Bounds on LiHe₂H⁶⁺ (line with spacings R, 2R and R, R = 1.25 bohr) carried over from other molecules

Two electrons move in the continuum around fixed nuclei: Li, He(1), He(2) and H lie on a line in that order, with spacings R, 2R and R, where R = 1.25. In atomic units Ĥ = h₁ + h₂ + 1/r₁₂, with h = −∇²/2 − 3/r_Li − 2/r_He(1) − 2/r_He(2) − 1/r_H. Energies omit the nuclear repulsion, 2/1.25 + 6/1.25 + 4/2.5 + 2/3.75 + 6/3.75 + 3/5 ≈ 10.733. The point group is C∞v, of whose rotations about the z axis only multiples of 45° are used to sort the states. How well do certified results for other charges and sizes bound the energy E of its lowest singlet and triplet, with no new integral?

Bounds are rounded outwards (lower ones down, upper ones up), with L/κ and its weighted sum rounded down and the cost of missing charge up. Percentages come from the printed numbers.

Let another molecule have the certified lower bound L, and fit on some of these centres when enlarged κ times. Scaling gives κT − ΣZ/r + 1/r₁₂ ≥ L/κ with its charges Z, where T is the kinetic energy. From a library of solved molecules of comparable charge and size, a linear program picks some, with weights w that use no more repulsion than Ĥ has (Σw ≤ 1), and leave a share t = 1 − Σwκ ≥ 0 of T. If charges totalling z are missing once w is rounded down, they and tT are bounded like a hydrogenic atom, which costs z²/t for singlets and 5z²/(8t) for triplets. Then E is at least Σ wL/κ less that cost. Each row names a molecule, its charges and the centres that it is put on, and κ is the first two centres' distance here over that in the molecule (rounded up if irrational).

singlets of diatomics | L | κ | Z at Li | Z at He(1) | Z at He(2) | Z at H | L/κ | w
Li₂⁴⁺ (3, 3) on He(2), H | −11.539 | 1.25/2 = 0.625 | 0 | 0 | 3 | 3 | −18.463 | 0.2
Be₂⁶⁺ (4, 4) on Li, He(1) | −20.757 | 1.25/1.5 = 5/6 | 4 | 4 | 0 | 0 | −24.909 | 0.5
Be₂⁶⁺ (4, 4) on He(2), H | −20.757 | 1.25/1.5 = 5/6 | 0 | 0 | 4 | 4 | −24.909 | 0.1
B₂⁸⁺ (5, 5) on Li, He(2) | −29.508 | 3.75/2 = 1.875 | 5 | 0 | 5 | 0 | −15.738 | 0.2
weighted sum |  | 1 | 3 | 2 | 2 | 1 | −21.7856 | 1

No charge is missing, so E ≥ −21.7856.

singlets of up to three centres | L | κ | Z at Li | Z at He(1) | Z at He(2) | Z at H | L/κ | w
BeLiH⁶⁺ (4, 1, 3) on Li, He(1), He(2) | −17.704 | 1.25/1 = 1.25 | 4 | 1 | 3 | 0 | −14.164 | 0.38
BeLiH⁶⁺ (4, 1, 3) on H, He(2), He(1) | −17.704 | 1.25/1 = 1.25 | 0 | 3 | 1 | 4 | −14.164 | 0.047
Li₂⁴⁺ (3, 3) on Li, He(1) | −11.539 | 1.25/2 = 0.625 | 3 | 3 | 0 | 0 | −18.463 | 0.285
B₂⁸⁺ (5, 5) on Li, He(1) | −32.327 | 1.25/1.25 = 1 | 5 | 5 | 0 | 0 | −32.327 | 0.123
B₂⁸⁺ (5, 5) on He(2), H | −32.327 | 1.25/1.25 = 1 | 0 | 0 | 5 | 5 | −32.327 | 0.161
weighted sum |  | 0.995875 | 2.99 | 1.991 | 1.992 | 0.993 | −20.4909 | 0.996

With z = 0.01 + 0.009 + 0.008 + 0.007 and t = 0.004125, E ≥ −20.4909 − 0.2803 = −20.7712.

singlets of up to four centres | L | κ | Z at Li | Z at He(1) | Z at He(2) | Z at H | L/κ | w
BeLiH⁶⁺ (4, 1, 3) on Li, He(1), He(2) | −17.704 | 1.25/1 = 1.25 | 4 | 1 | 3 | 0 | −14.164 | 3/31
LiHeH₂⁵⁺ (3, 1, 2, 1) on Li, He(1), He(2), H | −10.414 | 1.25/1.25 = 1 | 3 | 1 | 2 | 1 | −10.414 | 10/31
Li₂H₂⁶⁺ (3, 1, 3, 1) on Li, He(1), He(2), H | −12.560 | 1.25/1.25 = 1 | 3 | 1 | 3 | 1 | −12.560 | 1/31
Li₃He⁹⁺ (3, 3, 3, 2) on Li, He(1), He(2), H | −18.721 | 1.25/1 = 1.25 | 3 | 3 | 3 | 2 | −14.977 | 10/31
Li₂⁴⁺ (3, 3) on Li, He(1) | −11.539 | 1.25/2 = 0.625 | 3 | 3 | 0 | 0 | −18.463 | 6/31
weighted sum |  | 1 | 3 | 2 | 2 | 1 | −13.5400 | 30/31

No charge is missing, so E ≥ −13.5400. From above, the library's best singlet trial function for this shape, that of LiHeH₂⁵⁺ (3, 2, 1, 1) on Li, He(1), He(2), H, with κ = 1, has T ≤ 6.840, 1/r₁₂ ≤ 1.386 and Σ1/r ≥ 4.887 at Li, 2.152 at He(1), 0.578 at He(2) and 0.423 at H, so E ≤ 6.840 + (1.386 − 3·4.887 − 2·2.152 − 2·0.578 − 0.423) ≤ −12.318.

triplets of diatomics | L | κ | Z at Li | Z at He(1) | Z at He(2) | Z at H | L/κ | w
Li₂⁴⁺ (3, 3) on He(2), H | −11.508 | 1.25/2 = 0.625 | 0 | 0 | 3 | 3 | −18.413 | 0.2
Be₂⁶⁺ (4, 4) on Li, He(1) | −20.686 | 1.25/1.5 = 5/6 | 4 | 4 | 0 | 0 | −24.824 | 0.5
Be₂⁶⁺ (4, 4) on He(2), H | −20.686 | 1.25/1.5 = 5/6 | 0 | 0 | 4 | 4 | −24.824 | 0.1
B₂⁸⁺ (5, 5) on Li, He(2) | −29.508 | 3.75/2 = 1.875 | 5 | 0 | 5 | 0 | −15.738 | 0.2
weighted sum |  | 1 | 3 | 2 | 2 | 1 | −21.7246 | 1

No charge is missing, so E ≥ −21.7246.

triplets of up to three centres | L | κ | Z at Li | Z at He(1) | Z at He(2) | Z at H | L/κ | w
Li₂He⁶⁺ (3, 2, 3) on Li, He(1), He(2) | −13.885 | 1.25/1 = 1.25 | 3 | 2 | 3 | 0 | −11.108 | 4/9
LiHe³⁺ (3, 2) on Li, He(1) | −8.111 | 1.25/2.5 = 0.5 | 3 | 2 | 0 | 0 | −16.222 | 2/9
CBe⁸⁺ (6, 4) on Li, He(1) | −33.279 | 1.25/1.25 = 1 | 6 | 4 | 0 | 0 | −33.279 | 1/6
CBe⁸⁺ (6, 4) on H, He(2) | −33.279 | 1.25/1.25 = 1 | 0 | 0 | 4 | 6 | −33.279 | 1/6
weighted sum |  | 1 | 3 | 2 | 2 | 1 | −19.6348 | 1

No charge is missing, so E ≥ −19.6348.

triplets of up to four centres | L | κ | Z at Li | Z at He(1) | Z at He(2) | Z at H | L/κ | w
LiH₃⁴⁺ (3, 1, 1, 1) on Li, He(1), He(2), H | −7.652 | 1.25/1.5 = 5/6 | 3 | 1 | 1 | 1 | −9.183 | 1/6
Li₃H⁸⁺ (3, 3, 3, 1) on Li, He(1), He(2), H | −17.336 | 1.25/1 = 1.25 | 3 | 3 | 3 | 1 | −13.869 | 4/9
Li₃He⁹⁺ (3, 3, 3, 2) on Li, He(1), He(2), H | −18.692 | 1.25/1 = 1.25 | 3 | 3 | 3 | 2 | −14.954 | 1/9
BH₃⁶⁺ (5, 1, 1, 1) on Li, He(1), He(2), H | −17.767 | 1.25/1.25 = 1 | 5 | 1 | 1 | 1 | −17.767 | 1/6
weighted sum |  | 1 | 3 | 2 | 2 | 1 | −12.3173 | 8/9

No charge is missing, so E ≥ −12.3173. From above, the library's best triplet trial function for this shape, that of LiHeH₂⁵⁺ (3, 2, 1, 1) on Li, He(1), He(2), H, with κ = 1, has T ≤ 7.385, 1/r₁₂ ≤ 0.748 and Σ1/r ≥ 3.866 at Li, 2.976 at He(1), 0.670 at He(2) and 0.468 at H, so E ≤ 7.385 + (0.748 − 3·3.866 − 2·2.976 − 2·0.670 − 0.468) ≤ −11.225.

Solving this system directly shows the losses. In brackets is each bound's distance from the direct upper bound, relative to the ionization energy (the ion's ground energy, from a separate trial function, less this level's upper bound: −6.939 + 12.327 = 5.388 for ¹Σ⁺, −6.939 + 11.249 = 4.310 for ³Σ⁺):

spin | direct enclosure | direct, without electron repulsion | carried lower bounds | carried upper bound
singlet | [−12.3277498, −12.3277060] | −13.886 (29%) | −21.7856 (176%), −20.7712 (157%), −13.5400 (22%) | −12.318 (0.18%)
triplet | [−11.25110, −11.24976] | −11.999 (17%) | −21.7246 (243%), −19.6348 (195%), −12.3173 (25%) | −11.225 (0.57%)

The carried bounds alone put the triplet at least 0.0007 above the singlet.